Does a stack of six dielectric layers reflect at every angle up to 90°?

An infinite stack of period 1 has thicknesses d = 0.05, 0.2, 0.1, 0.2, 0.25 and 0.2 and permittivities ε = 4, 2, 12.5, 16, 4 and 12.5. Let ν be the period over the vacuum wavelength, and λ = (2πν)². Light that has angle θ in vacuum obeys −(p u′)′ = λ w u, with p = 1 and w = ε − sin²θ for TE waves, or p = 1/ε and w = 1 − sin²θ/ε for TM waves. The first gap runs from ν₁ to ν₂. Is any frequency in it for both polarizations and all θ ≤ 90°?

Bounds are rounded outwards (lower ones down, upper ones up). Percentages come from the printed numbers.

As θ grows w falls, so by min–max every edge rises, and only ν₂ at 0° and ν₁ at 90° matter. At 0° the two polarizations have the same bands, so start there with TE. The edges are the two lowest antiperiodic eigenvalues λⱼ = 1/xⱼ, and by Hadamard's theorem the period's transfer matrix has (2 + tr T)/4 = Π(1 − λxⱼ). A layer with r = d/p, m = wd and φ² = λrm multiplies (u, pu′) by [[cos φ, r sin φ/φ], [−λm sin φ/φ, cos φ]]. The running product T is a power series with exact rational coefficients, shown here cut short and rounded:

through layer | r | m | T₁₁ | T₁₂ | T₂₁ | T₂₂
1 | 0.05 | 0.2 | 1 − 0.005λ + 4.1667×10⁻⁶λ² | 0.05 − 8.3333×10⁻⁵λ | −0.2λ + 0.00033333λ² | 1 − 0.005λ + 4.1667×10⁻⁶λ²
2 | 0.2 | 0.4 | 1 − 0.085λ + 0.0010708λ² | 0.25 − 0.00575λ | −0.6λ + 0.015667λ² | 1 − 0.065λ + 0.00077083λ²
3 | 0.1 | 1.25 | 1 − 0.2075λ + 0.0098510λ² | 0.35 − 0.029958λ | −1.85λ + 0.18546λ² | 1 − 0.44λ + 0.019182λ²
4 | 0.2 | 3.2 | 1 − 0.8975λ + 0.16988λ² | 0.55 − 0.25129λ | −5.05λ + 1.7828λ² | 1 − 1.88λ + 0.39238λ²
5 | 0.25 | 1 | 1 − 2.285λ + 0.78297λ² | 0.8 − 0.80046λ | −6.05λ + 3.3532λ² | 1 − 2.555λ + 0.90419λ²
6 | 0.2 | 2.5 | 1 − 3.745λ + 2.1361λ² | 1 − 1.5281λ | −8.55λ + 10.787λ² | 1 − 4.805λ + 3.7212λ²

The full, unrounded product has
(2 + tr T)/4 ≈ 1 − 2.1375 λ + 1.464321 λ² − 0.3798427 λ³ + 0.05175134 λ⁴ − 0.004351612 λ⁵ + …

The xⱼ are the Green's operator's eigenvalues, all positive, and Newton's identities give its traces sₙ = Σ xⱼⁿ:
s₁ = Σr Σm/4 = 1×8.55/4 = 2.1375
s₂ ≈ 2.1375 s₁ − 1.464321 × 2 ≈ 1.640264
s₃ ≈ 2.1375 s₂ − 1.464321 s₁ + 0.3798427 × 3 ≈ 1.515606
s₄ ≈ 2.1375 s₃ − 1.464321 s₂ + 0.3798427 s₁ − 0.05175134 × 4 ≈ 1.442643
s₅ ≈ 2.1375 s₄ − 1.464321 s₃ + 0.3798427 s₂ − 0.05175134 s₁ + 0.004351612 × 5 ≈ 1.398498

Since x₁ ≤ s₁, ν₁ ≥ 0.108 (Lyapunov, Krein). The ratio sₙ/sₙ₋₁ bounds x₁ from below, being a weighted mean of the xⱼ. Likewise the roots of (s₃ − xs₂)(s₅ − xs₄) = (s₄ − xs₃)² are Ritz values, and bound x₁ and x₂ from below. From these s₂ to s₅, x² − 1.55121x + 0.553805 ≈ 0, so x₁ ≥ 0.99414 and x₂ ≥ 0.557. Each leaves less of s₅ for the other: x₁⁵ + x₂⁵ ≤ s₅, with x₂ ≤ x₁, gives x₁ ≤ 1.06106 and x₂ ≤ 0.844. The exact traces confirm all four. Without rounding, in terms of ν = 1/(2π√x), and ending at other traces, against a true gap of about 0.027259 (uncertified, from the roots of 2 + tr T):

last trace | ν₁ | ν₂ | share of the gap proved
1 | ≥ 0.108 | ≥ 0.153 | none
2 | [0.140, 0.182] | ≥ 0.167 | none
3 | [0.148, 0.166] | ≥ 0.167 | 3.67%
4 | [0.152, 0.163] | [0.169, 0.439] | 22.0%
5 | [0.1545, 0.1597] | [0.173, 0.214] | 48.8%
6 | [0.15640, 0.15721] | [0.1808, 0.1872] | 86.5%
7 | [0.156720, 0.156798] | [0.18353, 0.18439] | 98.1%
8 | [0.1567505, 0.1567576] | [0.18395, 0.18406] | 99.8%
9 | [0.1567532, 0.1567539] | [0.184004, 0.184019] | 99.97%

For TM at 90°:

through layer | r | m | T₁₁ | T₁₂ | T₂₁ | T₂₂
1 | 0.2 | 0.0375 | 1 − 0.00375λ + 2.3438×10⁻⁶λ² | 0.2 − 0.00025λ | −0.0375λ + 4.6875×10⁻⁵λ² | 1 − 0.00375λ + 2.3438×10⁻⁶λ²
2 | 0.4 | 0.1 | 1 − 0.03875λ + 0.00026276λ² | 0.6 − 0.0084167λ | −0.1375λ + 0.0018385λ² | 1 − 0.04375λ + 0.00030234λ²
3 | 1.25 | 0.092 | 1 − 0.268125λ + 0.0086344λ² | 1.85 − 0.12156λ | −0.2295λ + 0.015073λ² | 1 − 0.15645λ + 0.0052013λ²
4 | 3.2 | 0.1875 | 1 − 1.3025λ + 0.22575λ² | 5.05 − 1.4972λ | −0.417λ + 0.15295λ² | 1 − 0.803325λ + 0.12462λ²
5 | 1 | 0.1875 | 1 − 1.8133λ + 0.51530λ² | 6.05 − 2.8052λ | −0.6045λ + 0.44212λ² | 1 − 1.8440λ + 0.51171λ²
6 | 2.5 | 0.184 | 1 − 3.5545λ + 2.1623λ² | 8.55 − 8.9983λ | −0.7885λ + 0.92891λ² | 1 − 3.1872λ + 1.5461λ²

The full, unrounded product has
(2 + tr T)/4 ≈ 1 − 1.68541875 λ + 0.92711981 λ² − 0.19875746 λ³ + 0.022593796 λ⁴ − 0.0015908376 λ⁵ + …

s₁ = Σr Σm/4 = 8.55×0.7885/4 = 1.68541875
s₂ ≈ 1.68541875 s₁ − 0.92711981 × 2 ≈ 0.98639674
s₃ ≈ 1.68541875 s₂ − 0.92711981 s₁ + 0.19875746 × 3 ≈ 0.69617883
s₄ ≈ 1.68541875 s₃ − 0.92711981 s₂ + 0.19875746 s₁ − 0.022593796 × 4 ≈ 0.50345926
s₅ ≈ 1.68541875 s₄ − 0.92711981 s₃ + 0.19875746 s₂ − 0.022593796 s₁ + 0.0015908376 × 5 ≈ 0.36902638

From these s₂ to s₅, x² − 1.130854x + 0.2877314 ≈ 0, so x₁ ≥ 0.74424 and x₂ ≥ 0.386. Then x₁ ≤ 0.81541 and x₂ ≤ 0.676. The exact traces confirm all four. Without rounding, in terms of ν = 1/(2π√x), and ending at other traces, against a true gap of about 0.02432:

last trace | ν₁ | ν₂ | share of the gap proved
1 | ≥ 0.122 | ≥ 0.173 | none
2 | [0.159, 0.209] | ≥ 0.189 | none
3 | [0.169, 0.190] | ≥ 0.190 | none
4 | [0.173, 0.187] | [0.191, 0.556] | 16.4%
5 | [0.1762, 0.1845] | [0.193, 0.256] | 35.0%
6 | [0.1793, 0.1814] | [0.200, 0.211] | 76.5%
7 | [0.18016, 0.18039] | [0.2038, 0.2053] | 96.3%
8 | [0.180254, 0.180276] | [0.20447, 0.20467] | 99.5%
9 | [0.1802626, 0.1802648] | [0.204567, 0.204591] | 99.9%

So ν₁ at 90° lies in [0.1802626, 0.1802648] for TM, and nine traces likewise put it in [0.16481, 0.16483] for TE, against [0.184004, 0.184019] for ν₂ at 0°. Hence 0.1802648 < ν < 0.184004 is in the gap throughout, which is 14% of the gap proved at 0°.